Three strictly correlated electrons in a dot of 9 squares

In the continuous plane, the density ρ is constant on unit squares, listed with their lowest corners: A (1,0) 0.15, B (0,1) 0.15, C (1,1) 0.2, D (2,1) 0.25, E (0,2) 0.2, F (1,2) 0.3, G (2,2) 0.4, H (1,3) 0.45, J (2,3) 0.9. Pairs at distance d repel with w = 1/d. V is the least mean repulsion of any plan, a joint distribution of the 3 positions with density ρ.

Bounds on V are rounded outwards (lower ones down, upper ones up). Gaps come from the printed numbers.

With ∫rρ = (5.7, 7.95) and ∫r²ρ = 36.300, the mean d² of a pair is at most (36.300 − 95.693/3) ≈ 4.402, which would need a fixed centre of mass. As w is falling and convex in d², V ≥ 1.429.

A plan on cell centres becomes a continuous one, with the same distances, when all particles slide together across their cells. This one gives V ≤ 1.875:
probability | cells | d² | repulsion, rounded
0.15 | AFJ | 4, 10, 2 | 0.500 + 0.316 + 0.707 = 1.523
0.1 | BGH | 5, 5, 2 | 0.447 + 0.447 + 0.707 = 1.601
0.05 | BGJ | 5, 8, 1 | 0.447 + 0.354 + 1.000 = 1.801
0.2 | CHJ | 4, 5, 1 | 0.500 + 0.447 + 1.000 = 1.947
0.15 | DFJ | 2, 4, 2 | 0.707 + 0.500 + 0.707 = 1.914
0.1 | DHJ | 5, 4, 1 | 0.447 + 0.500 + 1.000 = 1.947
0.2 | EGJ | 4, 5, 1 | 0.500 + 0.447 + 1.000 = 1.947
0.05 | GHJ | 2, 1, 1 | 0.707 + 1.000 + 1.000 = 2.707

For a lower bound, take any plan and round each coordinate up or down at random, independently and without bias, to a mesh of spacing h. That adds a variance of h²/6 on average, so if w″ ≤ κ the repulsion rises by at most κh²/6 for each pair and axis, or κh² in all. Lowering 1/d to (3c² − d²)/(2c³) for d < c makes κ = 2/c³. Whatever the plan, each cell's weight goes equally to its corners, giving node occupations m. So for any potential u on the nodes, the rounded plan costs at least the mesh bound, Σmu + min(repulsion − Σu), minimized over all their configurations. For h = 1 and c = 2.1, with an optimal u rounded:
y = 0, x = 1, 2: m = 0.0375, 0.0375; u = 0, 0.034
y = 1, x = 0, 1, 2, 3: m = 0.0375, 0.125, 0.15, 0.0625; u = 0.075, 0.262, 0.339, 0.262
y = 2, x = 0, 1, 2, 3: m = 0.0875, 0.2125, 0.2875, 0.1625; u = 0.225, 0.495, 0.629, 0.444
y = 3, x = 0, 1, 2, 3: m = 0.05, 0.2375, 0.5125, 0.325; u = 0.259, 0.552, 0.7, 0.552
y = 4, x = 1, 2, 3: m = 0.1125, 0.3375, 0.225; u = 0.373, 0.506, 0.373
Rounded down, Σmu is 1.4607 and the minimum is −0.0537, with particles at (0, 1), (2, 3) and (2, 3).

Finer meshes, with upper bounds from sliding plans across cells of side h (the best of which stands for V in gap/V), give
h | nodes | c | mesh bound | κh², rounded up | V ≥ | V ≤ | gap/V | time
1 | 17 | 2.1 | 1.407 | 0.216 | 1.191 | 1.875 | 41% | 0.02 s
1/2 | 51 | 1.7 | 1.553 | 0.102 | 1.451 | 1.707 | 15% | 0.03 s
1/3 | 103 | 1.5 | 1.603 | 0.066 | 1.537 | 1.675 | 8.3% | 0.2 s
1/4 | 173 | 1.5 | 1.608 | 0.038 | 1.570 | 1.666 | 5.8% | 0.5 s
1/6 | 367 | 1.4 | 1.627 | 0.021 | 1.606 | 1.659 | 3.2% | 5 s

Averages over the finest plan (uncertified):
one electron in | the others' centre | nearest neighbour
A, around (1.5, 0.5) | (2.1, 3.2) | 2.3
B, around (0.5, 1.5) | (2.3, 3.2) | 2.2
C, around (1.5, 1.5) | (2.2, 3.4) | 1.9
D, around (2.5, 1.5) | (1.8, 3.2) | 1.8
E, around (0.5, 2.5) | (2.4, 2.8) | 1.9
F, around (1.5, 2.5) | (2.2, 2.6) | 1.5
G, around (2.5, 2.5) | (1.4, 2.8) | 1.4
H, around (1.5, 3.5) | (2.2, 2.4) | 1.4
J, around (2.5, 3.5) | (1.6, 2.2) | 1.4